Power iteration with two-sided bounds for atoms coupled to cavities on the complete bipartite graph of 3 + 4 sites

The bonds ⟨ij⟩ are 1–4, 1–5, 1–6, 1–7, 2–4, 2–5, 2–6, 2–7, 3–4, 3–5, 3–6, 3–7. N bosonic excitations hop by −Σ t(bᵢ†bⱼ + bⱼ†bᵢ). On sites 4, 5, 6 and 7 a two-level atom holds at most one, at energy δ, and elsewhere a cavity holds any number, at energy 0. Enclose the lowest eigenvalue E₀ for
  (a) N = 2; t = 1; δ = 1
  (b) N = 2; t = 1; δ = −4
  (c) N = 2; t = 3; δ = 1
  (d) N = 2; t = 1; δ = −1

Bounds are rounded outwards (lower ones down, upper ones up). Percentages come from the rounded numbers as printed.

(a) Use the symmetric wavefunction ψ of the N positions, labelled by the sites' occupations. A hop from a site with n bosons then carries a factor n. No off-diagonal element is positive, so by Perron–Frobenius some ground state is nonnegative and has every symmetry. Up to the site permutations (4 5 6 7), (1 2), (1 3) and (4 5), the amplitudes (with their weights) are ψ₁ on 2000000 (3), ψ₂ on 1100000 (6), ψ₃ on 1001000 (24), ψ₄ on 0001100 (12). The weight w counts the configurations that share an amplitude, times N!/Π nᵢ!. H is symmetric for the squared norm Σ wψ², and ⟨H⟩ = Σ wψ(Hψ)/Σ wψ². On the amplitudes, H acts as
  (Hψ)₁ = −8ψ₃
  (Hψ)₂ = −8ψ₃
  (Hψ)₃ = −ψ₁ − 2ψ₂ + ψ₃ − 3ψ₄
  (Hψ)₄ = −6ψ₃ + 2ψ₄

For any positive ψ, E₀ lies between the least and the greatest ratio Hψ/ψ (Collatz–Wielandt), taken entry by entry. A well-chosen constant minus H amplifies the ground state. Apply 4 − H repeatedly, removing common factors. Each row gives valid bounds, rounded outwards, with the first entry that sets each, and the best are kept:
ψ | Hψ | least ratio | greatest ratio
(1, 1, 1, 1) | (−8, −8, −5, −4) | −8.0000 (ψ₁) | −4.0000 (ψ₄)
(12, 12, 9, 8) | (−72, −72, −51, −38) | −6.0000 (ψ₁) | −4.7500 (ψ₄)
(120, 120, 87, 70) | (−696, −696, −483, −382) | −5.8000 (ψ₁) | −5.4571 (ψ₄)
The last ψ has ⟨H⟩ = (−250560 − 501120 − 1008504 − 320880)/(43200 + 86400 + 181656 + 58800) ≤ −5.6236.

Hence −5.8 ≤ E₀ ≤ −5.6236, a gap of 3.1% of the trial energy's depth below the best unsymmetrized configuration (at 0). Numerically (uncertified) E₀ ≈ −5.6261, so the lower bound has 99% of the slack.

(b) Now
  (Hψ)₁ = −8ψ₃
  (Hψ)₂ = −8ψ₃
  (Hψ)₃ = −ψ₁ − 2ψ₂ − 4ψ₃ − 3ψ₄
  (Hψ)₄ = −6ψ₃ − 8ψ₄

Apply −1 − H repeatedly:
ψ | Hψ | least ratio | greatest ratio
(1, 1, 1, 1) | (−8, −8, −10, −14) | −14.0000 (ψ₄) | −8.0000 (ψ₁)
(7, 7, 9, 13) | (−72, −72, −96, −158) | −12.1539 (ψ₄) | −10.2857 (ψ₁)
(65, 65, 87, 145) | (−696, −696, −978, −1682) | −11.6000 (ψ₄) | −10.7076 (ψ₁)
The last ψ has ⟨H⟩ = (−135720 − 271440 − 2042064 − 2926680)/(12675 + 25350 + 181656 + 252300) ≤ −11.3900.

Hence −11.6 ≤ E₀ ≤ −11.3900, a gap of 6.2% of the trial energy's depth below the best unsymmetrized configuration (at −8). Numerically E₀ ≈ −11.3998, so the lower bound has 95% of the slack.

(c) Now
  (Hψ)₁ = −24ψ₃
  (Hψ)₂ = −24ψ₃
  (Hψ)₃ = −3ψ₁ − 6ψ₂ + ψ₃ − 9ψ₄
  (Hψ)₄ = −18ψ₃ + 2ψ₄

Apply 10 − H repeatedly:
ψ | Hψ | least ratio | greatest ratio
(1, 1, 1, 1) | (−24, −24, −17, −16) | −24.0000 (ψ₁) | −16.0000 (ψ₄)
(34, 34, 27, 26) | (−648, −648, −513, −434) | −19.0589 (ψ₁) | −16.6923 (ψ₄)
(988, 988, 783, 694) | (−18792, −18792, −14355, −12706) | −19.0203 (ψ₁) | −18.3083 (ψ₄)
The last ψ has ⟨H⟩ = −542673192/29279064 ≤ −18.5345.

Hence −19.0203 ≤ E₀ ≤ −18.5345, a gap of 2.6% of the trial energy's depth below the best unsymmetrized configuration (at 0). Numerically E₀ ≈ −18.5388, so the lower bound has over 99% of the slack.

(d) Now
  (Hψ)₁ = −8ψ₃
  (Hψ)₂ = −8ψ₃
  (Hψ)₃ = −ψ₁ − 2ψ₂ − ψ₃ − 3ψ₄
  (Hψ)₄ = −6ψ₃ − 2ψ₄

Apply 3 − H repeatedly:
ψ | Hψ | least ratio | greatest ratio
(1, 1, 1, 1) | (−8, −8, −7, −8) | −8.0000 (ψ₁) | −7.0000 (ψ₃)
(11, 11, 10, 11) | (−80, −80, −76, −82) | −7.6000 (ψ₃) | −7.2727 (ψ₁)
(113, 113, 106, 115) | (−848, −848, −790, −866) | −7.5305 (ψ₄) | −7.4528 (ψ₃)
The last ψ has ⟨H⟩ = (−287472 − 574944 − 2009760 − 1195080)/(38307 + 76614 + 269664 + 158700) ≤ −7.4864.

Hence −7.5305 ≤ E₀ ≤ −7.4864, a gap of 0.80% of the trial energy's depth below the best unsymmetrized configuration (at −2). Numerically E₀ ≈ −7.4865, so the lower bound has over 99% of the slack.